Two-sided bounds on the ionization energies of azetidine

Azetidine, C₃H₇N, has the SMILES C1CNC1, whose order numbers its heavy atoms. The conformer taken has these (x, y, z) in Å and their images under x → −x: C1 (0, −0.23, −0.96), C2 (−1.05, 0.02, 0.15), N3 (0, −0.22, 1.16), H on C1 (0, 0.45, −1.82), H on C1 (0, −1.26, −1.31), H on C2 (−1.43, 1.06, 0.13), H on C2 (−1.91, −0.66, 0.21), H on N3 (0, 0.42, 1.95). Ĥ is the Coulomb Hamiltonian of 8 electrons (24 more are frozen) in 8 orbitals: 9a′² 10a′² 5a″² 11a′² of Hartree–Fock (RHF) in cc-pVDZ, and the span of their 4 most occupied MP2 natural virtuals. Its rounded integrals define a finite-basis problem, not the continuum one. Energies are in eV, with totals counted from E(RHF) = −172.092 Eh. The Fock levels are 9a′ −14.03 (44% on H), 10a′ −12.71 (28% on C1), 5a″ −12.25 (30% on C1), 11a′ −9.97 (69% on N3), 6a″ 15.56 (50% on C1), 12a′ 16.92 (43% on C1), 13a′ 18.78 (49% on C1) and 14a′ 25.33. Percentages are uncertified weights of orbitals on atoms (all H together) and, below, of vectors in excitations i → a of the RHF determinant (only the largest are listed).

ψ is the lowest of 924 ¹A′ states (in Cs). Bound the vertical ionization energies I₁ ≤ I₂ ≤ …, counted within each symmetry, to ²A′ and ²A″ states of C₃H₇N⁺ in the same orbitals, with trial spaces of up to n + 1 holes and n particles (1h, 2h1p, …) and sharp floors under higher levels. Bounds are rounded outwards. Widths are taken from the printed bounds; other table entries, intermediate steps and diagnostics use unrounded values.

As exceptions, the intervals for I + ε and comparisons between bounds come from the printed numbers. In the tables, the Ritz value θ₁ is an upper bound, and so is rounded up.

A converged Temple bound fixes ψ's energy at −0.7355. Counted from there, Ritz values θ_j are upper bounds on I_j. Let W be the Gram matrix of their residuals, with W₁₁ = σ₁². Let β_m be level m + 1, rounded down after an untimed diagonalization and proved by a Cholesky factorization, so that I_(m+1) ≥ β_m. If θ_m < β_m, the eigenvalues of the m×m matrix θ_j δ_jk − W_jk/√((β_m − θ_j)(β_m − θ_k)) are lower bounds on I₁ to I_m (Lehmann; Temple for m = 1).

²A′ has 1204 states, beginning with 96% 11a′ hole, 97% 10a′ hole, 96% 9a′ hole and 91% 5a″ 11a′ → 6a″, and β₁ = 12.53, β₂ = 13.66 and β₃ = 26.68. The bare 11a′ hole has θ = 9.972 + 0.735, and 46% of its variance is from 2h1p terms; its largest part is 24% 11a′² → 14a′. At 3h2p, θ₁ = 9.456, θ₂ = 12.548, W₁₁ = 2.013, W₂₂ = 0.9328 and |W₁₂| = 0.03648. Temple gives I₁ ≥ 9.456 − 2.013/(12.53 − 9.456) ≈ 8.80. For m = 2 the diagonal is 9.456 − 2.013/4.204 = 8.98 and 12.548 − 0.9328/1.112 = 11.71, and the coupling 0.03648/√(4.204×1.112) = 0.0169, so I₁ ≥ 8.97 and I₂ ≥ 11.70.
space | size | ms | θ₁ | σ₁ | I₁ ≥ (m = 1) | I₁ ≥ (m = 2) | I₁ ≥ (m = 3) | I₂ without β₁ | I₃ without β₂
1h | 3 | 3 | 10.71 | 6.82 | −14.78 | −158 | 7.78 | [10.69, 13.45] | [11.44, 14.77]
2h1p | 39 | 2 | 9.91 | 4.79 | 1.16 | −32.51 | 8.52 | [11.17, 13.09] | [12.06, 14.25]
3h2p | 215 | 5 | 9.46 | 1.42 | 8.80 | 8.97 | 9.33 | [12.482, 12.549] | [13.592, 13.677]
4h3p | 602 | 25 | 9.433 | 0.544 | 9.337 | 9.362 | 9.415 | [12.513, 12.541] | [13.632, 13.668]
5h4p | 989 | 94 | 9.4299 | 0.129 | 9.4245 | 9.4259 | 9.4289 | [12.5361, 12.5366] | [13.6618, 13.6623]
6h5p | 1165 | 150 | 9.4298 | 0.0249 | 9.4295 | 9.4295 | 9.4296 | [12.5363, 12.5365] | [13.6621, 13.6623]
At 1h, m = 3 is 8.7 times as tight as Temple. At 2h1p, m = 2 is 4.8 times looser than Temple.

²A″ has 1148 states, beginning with 98% 5a″ hole, 52% 9a′ 11a′ → 6a″, 52% 9a′ 11a′ → 6a″ and 42% 10a′ 11a′ → 6a″, and β₁ = 27.03, β₂ = 27.87 and β₃ = 28.38. The bare 5a″ hole has θ = 12.253 + 0.735, and 22% of its variance is from 2h1p terms; its largest part is 23% 5a″ 11a′² → 14a′². At 2h1p, Temple gives I₁ ≥ 12.675 − 5.205²/(27.03 − 12.675) ≈ 10.78.
space | size | ms | θ₁ | σ₁ | I₁ ≥ (m = 1) | I₁ ≥ (m = 2) | I₁ ≥ (m = 3)
1h | 1 | 1 | 12.99 | 5.96 | 10.45 | – | –
2h1p | 29 | 3 | 12.68 | 5.20 | 10.78 | – | –
3h2p | 197 | 4 | 12.133 | 0.948 | 12.071 | 11.292 | −1.290
4h3p | 574 | 22 | 12.125 | 0.605 | 12.100 | 12.101 | 12.102
5h4p | 951 | 100 | 12.1210 | 0.0628 | 12.1206 | 12.1206 | 12.1206
At 3h2p, m = 3 is 220 times looser than Temple.

The best bounds, including those from β, compare with Koopmans' theorem (ε is the Fock level, as rounded) as follows, for the distinct tabulated levels enclosed to within 2 eV:
state | largest part | I | width/I | Koopmans' −ε | I + ε
1 ²A′ | 96% 11a′ hole | [9.4296, 9.4298] | 0.0021% | 9.97 | [−0.5404, −0.5402]
1 ²A″ | 98% 5a″ hole | [12.1206, 12.1210] | 0.0033% | 12.25 | [−0.1294, −0.1290]
2 ²A′ | 97% 10a′ hole | [12.5363, 12.5365] | 0.0016% | 12.71 | [−0.1737, −0.1735]
3 ²A′ | 96% 9a′ hole | [13.6621, 13.6623] | 0.0015% | 14.03 | [−0.3679, −0.3677]